An infinite checkered ladder of HgS, with a cell of 9.5 bohr and model ions

The chain runs along x with period a = 9.5 bohr, and each cell holds Hg at (0, 2.4, 0), (1/2, −2.4, 0) and S at (0, −2.4, 0), (1/2, 2.4, 0), given as (x/a, y, z) with y and z in bohr. The atoms are clamped model ions, with Z = 2, r_c = 1 for Hg, and Z = 6, r_c = 0.8 for S. They repel as point charges, and attract an electron by −Z[erf(2r/r_c + 2) + erf(2r/r_c − 2)]/2r. Electrons, N = 16 per cell, move in all of three-dimensional space with kinetic energy p²/2 and repulsion 1/r (atomic units). Bound the ground-state energy per cell, e, in the limit of long periodic supercells. Then do the same for a second geometry (alternating linear chain), with N = 8. That chain runs along x with period a = 9 bohr, and each cell holds Hg at (0, 0, 0) and S at (1/2, 0, 0), given as (x/a, y, z) with y and z in bohr.

Bounds are rounded outwards (lower ones down, upper ones up). Gaps, percentages and bounds on energy differences come from the printed numbers.

From below. Replace the repulsion by erf(r/s)/r with s = 1.6, which is smaller and has a positive Fourier transform. Its energy then lies above its tangent at any reference charge (Onsager). Neutralize each ion by Gaussian clouds ∝ exp(−r²/w²), with the charges Hg 2 (w = 2.8); S 6 (w = 1.6). The electrons become independent, and a cloud of charge q adds q erf(r/√(w² + s²))/r to its ion's potential, which makes it short-ranged:

r | 0.5 | 1 | 2 | 3 | 4
Hg | 0.38 | −0.32 | −0.38 | −0.13 | −0.040
S | 1.2 | −1.8 | −0.63 | −0.12 | −0.019

The constants per cell are −N/(s√π) = −5.642 for the electrons' self-energy, −15.715 for the clouds', and 0.961 from the leftover repulsions Σqq′ erfc(d/√(w² + w′² + s²))/d between sites at distance d. They come from these pairs, at unrounded d:

pair | d | number per cell | energy
Hg–S | 4.750 | 4 | 0.627
Hg–S | 4.800 | 2 | 0.297
Hg–Hg | 6.753 | 2 | 0.030
S–S | 6.753 | 2 | 0.006
Hg–Hg | 9.500 | 2 | 0.001
others | – | – | 0.0001

Neumann walls can only lower the levels, so cut space at a centred tube of cross-section 16 × 12. Outside it the potential exceeds −0.0061, so nothing there lies below the Fermi level, −0.161. Each screened ion's potential is negative from the walls on, so adding its mirror images lowers the potential inside and makes it periodic. Those bands are certified with 4372 cosine and plane waves, where a Schur complement for the others costs 0.037, and on 13 k-points, where concavity in k costs 0.0052. With both allowances they sum to at least −5.255, and the occupied ones, with all but the farthest waves' part of that complement, are:

band | parity | near k = 0 | sampled range | electrons | energy
1 | even in z | −0.684 | −0.684 to −0.675 | 2 | −1.361
2 | even in z | −0.668 | −0.675 to −0.668 | 2 | −1.341
3 | even in z | −0.257 | −0.287 to −0.257 | 2 | −0.551
4 | even in z | −0.238 | −0.286 to −0.238 | 2 | −0.524
5 | even in z | −0.210 | −0.210 to −0.183 | 2 | −0.397
6 | even in z | −0.207 | −0.207 to −0.179 | 2 | −0.378
7 | odd in z | −0.188 | −0.188 to −0.172 | 2 | −0.364
8 | odd in z | −0.161 | −0.172 to −0.161 | 2 | −0.329
The energies total −5.245. Concavity, the farthest waves and rounding take off another 0.010.

From above. Take Bloch orbitals that vanish on the walls (3825 waves, periodic parts frozen around each of 5 k-points). Confining the electric field to the tube can only raise its energy (Thomson), which bounds the electrostatics by an Ewald sum over mirror images, whose cores only repel. The freezing damps exchange at separation r by no more than a factor 1 − (r/26)², and what lies beyond is negative and dropped.

trial state | kinetic | ions and Hartree ≤ | exchange ≤ | e ≤ | time
unpolarized | 7.282 | −23.871 | −4.508 | −21.09 | 5 s

The lower bound depends on the clouds as follows, each with its own s. The sums list the three constants in the order above, and gaps are relative to the trial state's exchange energy.

clouds | s | constants + bands | e ≥ | gap to −21.09, over 4.508 | time
points (w = 0) | 2.3 | −3.925 − 19.624 + 0.052 − 4.598 | −28.10 | 156% | 15 s
Hg 2 (w = 2.8); S 6 (w = 1.6) | 1.6 | −5.642 − 15.715 + 0.961 − 5.255 | −25.66 | 101% | 14 s
Hg 1.1 (w = 2.8) + 0.9 (w = 2.7); S 6 (w = 1.6) | 1.6 | −5.642 − 15.730 + 0.922 − 5.201 | −25.66 | 101% | 15 s

At fixed clouds, s trades two losses, measured here in the best trial state: the dropped repulsion erfc(r/s)/r, mirror images included, and the energy of the density's fluctuations about its mean.

s | dropped repulsion | fluctuations | constants + bands | e ≥
0.72 | 0.414 | 8.38 | −12.538 − 18.229 + 0.647 − 1.208 | −31.33
1.1 | 0.967 | 4.41 | −8.206 − 17.244 + 0.750 − 2.199 | −26.90
1.6 | 2.00 | 2.32 | −5.642 − 15.715 + 0.961 − 5.255 | −25.66
2 | 3.01 | 1.53 | −4.514 − 14.469 + 1.199 − 8.506 | −26.29
2.4 | 4.11 | 1.07 | −3.761 − 13.290 + 1.505 − 11.920 | −27.47

The walls can also be moved in. The spreads are the electrons' uncertified rms y and z.

tube | potential outside ≥ | e ≥ (Neumann) | spread | e ≤ (Dirichlet) | spread
12 × 8 | −0.12 | −25.83 | 2.71, 1.35 | −20.82 | 2.63, 1.25
14 × 10 | −0.027 | −25.68 | 2.66, 1.32 | −21.04 | 2.69, 1.33
16 × 12 | −0.0061 | −25.66 | 2.64, 1.30 | −21.09 | 2.72, 1.37

So −25.66 ≤ e ≤ −21.09, a gap of 0.286 per electron. Per cell it is 101% of the trial exchange energy and 22% of the upper bound's size. Narrowing the tube to 12 × 8 costs 0.17 below and 0.27 above. At s = 1.6 the two losses make up 43.8% and 50.8% of the gap, and the band sum's allowances 0.9%, which leaves 4.5% for the rest.

The second chain. With s = 1.6 and the clouds Hg 2 (w = 3); S 6 (w = 1.6), the pair terms include 0.482 from 2 Hg–S at 4.500 and 0.002 from 1 Hg–Hg at 9.000. In a tube of 12 × 12, the floor outside is −0.0044 and the bands fill to −0.172:

band | parity | near k = 0 | sampled range | electrons | energy
1 | even in y, even in z | −0.680 | −0.680 to −0.678 | 2 | −1.357
2 | even in y, even in z | −0.253 | −0.300 to −0.253 | 2 | −0.556
3 | even in y, odd in z | −0.179 | −0.179 to −0.172 | 2 | −0.351
4 | odd in y, even in z | −0.179 | −0.179 to −0.172 | 2 | −0.351
The energies total −2.615. Concavity, the farthest waves and rounding take off another 0.005.

trial state | kinetic | ions and Hartree ≤ | exchange ≤ | e ≤ | time
unpolarized | 3.643 | −11.918 | −2.257 | −10.53 | 4 s

clouds | s | constants + bands | e ≥ | gap to −10.53, over 2.257 | time
points (w = 0) | 2.3 | −1.962 − 9.812 + 0.030 − 2.278 | −14.03 | 155% | 5 s
Hg 2 (w = 3); S 6 (w = 1.6) | 1.6 | −2.821 − 7.827 + 0.484 − 2.620 | −12.79 | 100% | 4 s

s | dropped repulsion | fluctuations | constants + bands | e ≥
0.72 | 0.207 | 4.19 | −6.269 − 9.078 + 0.359 − 0.656 | −15.65
1.1 | 0.481 | 2.20 | −4.103 − 8.588 + 0.401 − 1.151 | −13.45
1.6 | 0.988 | 1.15 | −2.821 − 7.827 + 0.484 − 2.620 | −12.79
2 | 1.47 | 0.760 | −2.257 − 7.207 + 0.572 − 4.202 | −13.10
2.4 | 1.98 | 0.530 | −1.881 − 6.621 + 0.678 − 5.839 | −13.67

tube | potential outside ≥ | e ≥ (Neumann) | spread | e ≤ (Dirichlet) | spread
7 × 7 | −0.14 | −13.03 | 1.36, 1.36 | −10.11 | 1.17, 1.17
10 × 10 | −0.018 | −12.80 | 1.33, 1.33 | −10.50 | 1.33, 1.33
12 × 12 | −0.0044 | −12.79 | 1.30, 1.30 | −10.53 | 1.37, 1.37

So −12.79 ≤ e ≤ −10.53, a gap of 0.283 per electron. Per formula unit (2 in the first cell and 1 in the second), the second energy minus the first lies between −2.25 and 2.30, though the upper bounds alone differ by 0.02.